A stack of two layers of electrons

Fermions with the Coulomb interaction fill parallel planes, each with density 1/(πr_s²) and a neutralizing background in that plane, with no tunnelling. In Hartree units, we bound the ground-state energy per particle, ε, for d = 1, 2 and 4.

Layer | Height z | Charge | r_s | Flavours | Principal masses
1 | 0 | −1 | 3 | 2 | 1, 9
2 | d | −1 | 2 | 6 | 2, 18

Bounds on ε are rounded outwards (lower ones down, upper ones up). Gaps and the trial's gain come from the printed numbers.

A layer with ν flavours has kinetic energy at least t = 1/(ν m r_s²), and its Fermi sea has the exchange energy −8/(3π√ν r_s), with m the masses' geometric mean and exchange reduced by the ellipse. From above, each layer is independently a sea, a polarized sea or a crystal (a polarized determinant of Gaussians on a triangular lattice). Let x be its share of the particles.

Layer | Share x | t | Exchange | Best state | Kinetic | Potential
1 | 4/13 | 0.0185 | −0.186 | crystal | 0.0777 | −0.3056
2 | 9/13 | 0.00694 | −0.161 | crystal | 0.0997 | −0.4716
So Σxt = 0.0105 and ε ≤ −0.327.

From below (Onsager, Lieb–Narnhofer), smear each charge of layer i, and its background, over a ball of radius Rᵢ, and let zᵢⱼ be the layers' distances. By Newton's theorem that can only lower repulsion. The smeared energy is positive, once the self-energies 3x/(5R) are added. A sheet's potential is −2πn|z|, so unsmearing the backgrounds costs xᵢ⟨|zᵢⱼ + h − h′| − zᵢⱼ⟩/r_s,j² for each ordered pair of layers, h and h′ being heights in their balls. Within a layer that's 18xR/(35r_s²). For hollow shells 3/5 and 18/35 become 1/2 and 2/3.

d = 1 | 1 | 2
R | 1.98 | 1.88
R/r_s | 0.66 | 0.94
self-energy | 0.0932 | 0.2209
own background | 0.0348 | 0.1673
The overlap 1–2 (1.98 + 1.88 > 1) costs 0.0445. So ε ≥ 0.0105 − 0.3141 − 0.2021 − 0.0445, which certifies −0.551.

d = 2 | 1 | 2
R | 2.4 | 2
R/r_s | 0.80 | 1.0
self-energy | 0.0769 | 0.2077
own background | 0.0422 | 0.1780
The overlap 1–2 (2.4 + 2 > 2) costs 0.0132. So ε ≥ 0.0105 − 0.2846 − 0.2202 − 0.0132, which certifies −0.508.

d = 4 | 1 | 2
R | 3.1 | 2.1
R/r_s | 1.0 | 1.1
self-energy | 0.0596 | 0.1978
own background | 0.0545 | 0.1869
The overlap 1–2 (3.1 + 2.1 > 4) costs 0.0003. So ε ≥ 0.0105 − 0.2574 − 0.2414 − 0.0003, which certifies −0.489.

ε ≥ | d = 1 | d = 2 | d = 4
equal shells | −0.576 (R = 1.53) | −0.531 (R = 1.69) | −0.516 (R = 1.9)
unequal shells | −0.576 | −0.529 | −0.508
unequal balls | −0.551 | −0.508 | −0.489
best gap/0.338, the trial's gain over Σxt | 66% | 54% | 48%